Delsarte–Yudin and Cohn–Woo three-point bounds for 12 axes on ℝP² with the Riesz repulsion 1/√r

N = 12 undirected axes in ℝ³ act as classical particles. Two at an angle θ have the distance r = sin θ. The energy E sums 1/√r over all 66 pairs, and E₀ is its minimum.

Bounds are rounded outwards (lower ones down, upper ones up). The percentages that pairs and triples leave or close come from the printed bounds.

With t = cos²θ, a pair has f(t) = 1/(1 − t)^(1/4). The zonal polynomials of ℝP² are P₁ = (3t − 1)/2, P₂ = (35t² − 30t + 3)/8, P₃ = (231t³ − 315t² + 105t − 5)/16, P₄ = (6435t⁴ − 12012t³ + 6930t² − 1260t + 35)/128, … By the addition theorem, each structure factor S_k = 1 + (1/6) Σ_pairs P_k(t) is a sum of squares. For h = Σ c_k P_k,
E = 72 c₀ − 6 h(1) + Σ_pairs (f − h) + 6 Σ_(k≥1) c_k S_k,
so E₀ ≥ 72 c₀ − 6 h(1) if h ≤ f and c₁, c₂, … ≥ 0.

Where should h touch f? The uniform moments are ⟨t^j⟩ = 1/3, 1/5, 1/7, 1/9, … If S₁ to S_m vanished, a particle's 11 partners would have Σ t^j = 12⟨t^j⟩ − 1 = 3, 7/5, 5/7, 1/3, … up to j = m. Rule m, the Gauss or Radau quadrature for these sums, puts w partners at each root t of a polynomial. As f's derivatives are nonnegative, its Hermite interpolant there is an h ≤ f. Each has c_k ≥ 0, and proves E₀ ≥ 6 Σ w f. The last column is the rule's own 1 + Σ w P_(m+1)(t), which no real configuration can make negative. All entries are calculated from the unrounded t and w.
m | polynomial | t (w) | f(t) | lower bound | S_(m+1)
1 | 11t − 3 | 3/11 (11) | 1.083 | 71.46 | −2.5
2 | t(15t − 7) | 0 (4.57), 7/15 (6.43) | 1.000, 1.170 | 72.563 | −0.88
3 | 35t² − 20t + 1 | 0.055 (5.81), 0.516 (5.19) | 1.014, 1.199 | 72.6953 | 1.8
At m = 4, the rule has a root outside (0, 1). Rule 3 has S₅ = 3.0, S₆ = −1.5, S₇ = 1.4, S₈ = 1.1, S₉ = 2.1. Imposing S_k ≥ 0 up to k = 16 gives 72.7053.

For an explicit h of degree 3, round the nodes to 0.1, 0.1, 0.5, 0.5 (doubled where h is tangent). Calculated unrounded and shown to 6 decimals, f's divided differences are
order 0: 1.02669, 1.02669, 1.189207, 1.189207
order 1: 0.285192, 0.406293, 0.594604
order 2: 0.302752, 0.470778
order 3: 0.420063
h = 1.02669 + 0.285192(t − 0.1) + 0.302752(t − 0.1)² + 0.420063(t − 0.1)²(t − 0.5)
= 0.999098 + 0.270848t + 0.008708t² + 0.420063t³
= 1.151131 + 0.385572 P₁ + 0.132919 P₂ + 0.029095 P₃.
Here f − h = (t − 0.1)²(t − 0.5)² f⁽⁴⁾(ξ)/24 ≥ 0, h(1) = 1.69872 and E₀ ≥ 72.689.

Could real particles follow rule 3? Call its shells A, B. The polynomials ℓ_a = Σ ℓ_ak P_k that are 1 on shell a and 0 on the others are 0.3966 − 1.4471 P₁, 0.6034 + 1.4471 P₁. Sums of their products would be uniform averages, so a pair in shell c, at t, would carry 12 Σ ℓ_ak ℓ_bk P_k(t)/n_k − ℓ_a(1)δ_bc − ℓ_b(1)δ_ac triangles with the other sides a and b, where n_k = 1, 5 counts harmonics. The table uses the unrounded t and ℓ.
ab on c | Gram determinant (best signs) | count
AA on A | 0.86 | 1.893
AB on A | 0.453 | 2.917
BB on A | 0.155 | 2.273
AA on B | 0.453 | 3.265
AB on B | 0.155 | 2.545
BB on B | 0.193 | 1.645
The counts aren't all integers.

For three distinct particles x, y, z let u = x·y, v = x·z, p = y·z − uv and q = (1 − u²)(1 − v²). The zonal polynomials of the azimuths about x become Q₀ = 1, Q₁ = p, Q₂ = 2p² − q, Q₃ = 4p³ − 3pq, Q₄ = 8p⁴ − 8p²q + q², Q₅ = 16p⁵ − 20p³q + 5pq², … Averaged over triples, for i, j of the parity of k, M_k[i, j] = 10⟨u^i v^j Q_k⟩ + ⟨u^(i+j) (1 − u²)^k⟩ is positive semidefinite, by the same addition theorem, and the Gram determinant requires q ≥ p². A semidefinite program adds this up to total degree D, and interval arithmetic verifies its bound.
D | moments | nearest shells t (w) with w > 0.06, uncertified | lower bound | seconds
12 | 33 | 0.01 (2.2), 0.05 (1.8), 0.16 (2.1), 0.53 (4.9) | no gain | 0.6
16 | 63 | 0.004 (2.5), 0.1 (3), 0.31 (0.9), 0.5 (3.2), 0.58 (1.4) | 72.7173 | 0.9
20 | 107 | …, 0.04 (2.2), 0.19 (1.7), 0.37 (1.2), 0.54 (3.7), 0.63 (0.2) | 72.7232 | 3.8
24 | 168 | 0.02 (4), 0.16 (1.5), 0.31 (1.3), 0.5 (2), 0.57 (2.2) | 72.7266 | 35
At D = 24 the partners aren't all resolved into sharp shells. Each t is a group's mean, and the rms spread about the means is 0.02.

The best of 1000 numerical descents has, numerically, the point group Oh and the same distances around every particle. Its pairs lie at t = 0.015 (×24), 0.236 (×12), 0.259 (×6), 0.535 (×12), 0.569 (×12), where f = 1.004, 1.070, 1.078, 1.211, 1.234 (at the unrounded t). Its verified energy gives 72.7266 ≤ E₀ ≤ 72.7381. Random positions average 79.077, so the correlation energy (the amount that the upper bound saves) is 6.339. Pairs alone leave 0.52% of the correlation energy. Triples close 0% of that at D = 12, 36.6% at D = 16, 54.6% at D = 20 and 64.9% at D = 24, leaving 0.18%.

At D = 20 the gain over pairs (uncertified) falls to 55% without M₁, 45% without M₂, 64% without M₃, 73% without M₄ and 83% without M₅. It stays above 95% without any one of q ≥ p² and M₀. These tests don't cover the other constraints. At D = 24, S₁ to S₇ are 0.00014, 0.0018, 0.013, 2.2, 1.5, 0.54, 0.38 in the relaxed optimum and 0, 2.7×10⁻⁵, 0.066, 2.1, 1.2, 1.2, 0.032 in the trial. On the trial, the certificate's slack comes from M₆ (51%), M₅ (23%), M₃ (8%), penalized triangles (6%) and smaller terms (12%). No pair's slack can exceed the gap, so interval bounds on it show that a ground state has every r ≥ 0.32.